The head of the 2 ← 0 band of ¹¹⁸Sn¹⁹F⁺

For the ¹Σ⁺ state of ¹¹⁸Sn¹⁹F⁺, let ρ = r/(1.871 Å) > 0 be the scaled bond length and z = 1 − 1/ρ. At rotational quantum number J, in cm⁻¹,

H_J = 0.2943(−d²/dρ² + J(J + 1)/ρ²) + V, V = 421900z² − 498000z³ − 261000z⁴ − 1843000z⁵ + 21000000z⁶.

The constant B = 0.2943 belongs to the reduced mass 16.362 u. V was fitted to CCSD(T)/def2-TZVPP energies from 1.69 to 2.19 Å (rms error 3 cm⁻¹ about its unrounded minimum) and made to keep a single well outside that range; the rounded numbers define H_J.

Its eigenvalues are E(v, J), v = 0, 1, …. The R branch has lines R(J) = E(2, J + 1) − E(0, J). Find a J at which they stop rising and turn back, and prove it. All claims are about this model, not about experiment.

Bounds, including derived ones, are rounded outwards (lower ones down, upper ones up). Widths come from the rounded bounds, not all of which are printed.

An uncertified grid solution has rotational constants B₀ = 0.293492 and B₂ = 0.290230. With m = J + 1 the lines are then near 1391.96 + 0.583722m − 0.003262m², highest at J ≈ 88.47. The centrifugal term −4Dm³, with D = 0.2943²/421900 = 2.05×10⁻⁷, moves this to 85.6, and the grid's own lines peak at J = 85. A proof needs opposite signs for

R(85) − R(84) = E(2, 86) − E(2, 85) − E(0, 85) + E(0, 84),
R(86) − R(85) = E(2, 87) − E(2, 86) − E(0, 86) + E(0, 85).

Upper bounds alone decide neither. Sharp lower bounds up to v = 2 need a rough one on v = 3. Sturm's theorem gives V ≥ 329000z² on z < 1. This Kratzer potential has the exact levels 329000·(1 − g/n²), with g = 329000/0.2943 = 1117906.90 and n = v + ½ + √(g + (J + ½)²). Hence E(3, 84) ≥ 4234.8 (n = 1064.182397), E(3, 85) ≥ 4283.7 (n = 1064.262531), E(3, 86) ≥ 4333.2 (n = 1064.343602) and E(3, 87) ≥ 4383.2 (n = 1064.425609).

At J = 86, the 3 functions ρ^(1181.9 + k) exp(−1170ρ), k = 0, 1, 2, have Ritz values θ = 2536.090, 3222.965, 3904.106, rounded up. The residuals (H − θᵢ)φᵢ of the Ritz vectors have the Gram matrix

G ≈ [113.35, −28.823, 9.0082; −28.823, 465.26, −116.86; 9.0082, −116.86, 1139.6].

The distances to 4333.2 are d = 1797.1, 1110.2, 429.09. Lehmann's lower bounds are the eigenvalues of the matrix form of Temple's formula,

θᵢδᵢⱼ − Gᵢⱼ/√(dᵢdⱼ) ≈ [2536.027, 0.020, −0.010; 0.020, 3222.545, 0.169; −0.010, 0.169, 3901.449],

namely E(0, 86) ≥ 2536.026, E(1, 86) ≥ 3222.545 and E(2, 86) ≥ 3901.449.

The table's first two rows take their upper bounds from ρ^1181.9 to ρ^1183.9, times exp(−1170ρ), and each later row adds one power at either end. Widths of enclosures are relative to 2B = 0.5886, the spacing of lines near the band's origin. Bounds that are not printed are kept to 7 decimals. Lehmann's times leave out optimizing the Kratzer potential and the exponents.

lower bounds | width of E(0, 86) | width of E(2, 86) | R(85) − R(84) | R(86) − R(85) | time
Kratzer | 6940% | 30900% | [−223, 223] | [−223, 223] | 300 ms
Lehmann, 3 functions | 11% | 451% | [−2.8, 2.8] | [−2.8, 2.8] | 20 ms
Lehmann, 5 functions | 0.0065% | 444% | [−2.7, 2.7] | [−2.7, 2.7] | 20 ms
Lehmann, 7 functions | 0.00014% | 0.48% | [0.0029, 0.0087] | [−0.0042, 0.0017] | 30 ms
Lehmann, 9 functions | 1.7×10⁻⁵% | 0.0073% | [0.005733, 0.005813] | [−0.001307, −0.001212] | 30 ms
Lehmann, 11 functions | 1.7×10⁻⁵% | 0.00025% | [0.0057745, 0.0057777] | [−0.0012575, −0.0012542] | 40 ms

Both signs are first decided with 9 functions. The last row gives

J | E(0, J) | E(2, J + 1) | R(J)
84 | [2436.6914206, 2436.6914207] | [3854.1564854, 3854.1564869] | [1417.4650647, 1417.4650663]
85 | [2486.0792487, 2486.0792488] | [3903.5500896, 3903.5500911] | [1417.4708408, 1417.4708424]
86 | [2536.0359774, 2536.0359775] | [3953.5055624, 3953.5055640] | [1417.4695849, 1417.4695866]

So the R branch of ¹¹⁸Sn¹⁹F⁺ turns back at J = 85, about 25.5 cm⁻¹ above the band's origin. The rigid estimate 88.47 is 3 lines too late, and the corrected one, 85.6, is 1 line too late.

Gaps and ratios use the printed bounds unless stated. Intermediate decimals and uncertified values are each rounded from full precision, but the formula for the lines and both estimates of J use the printed constants.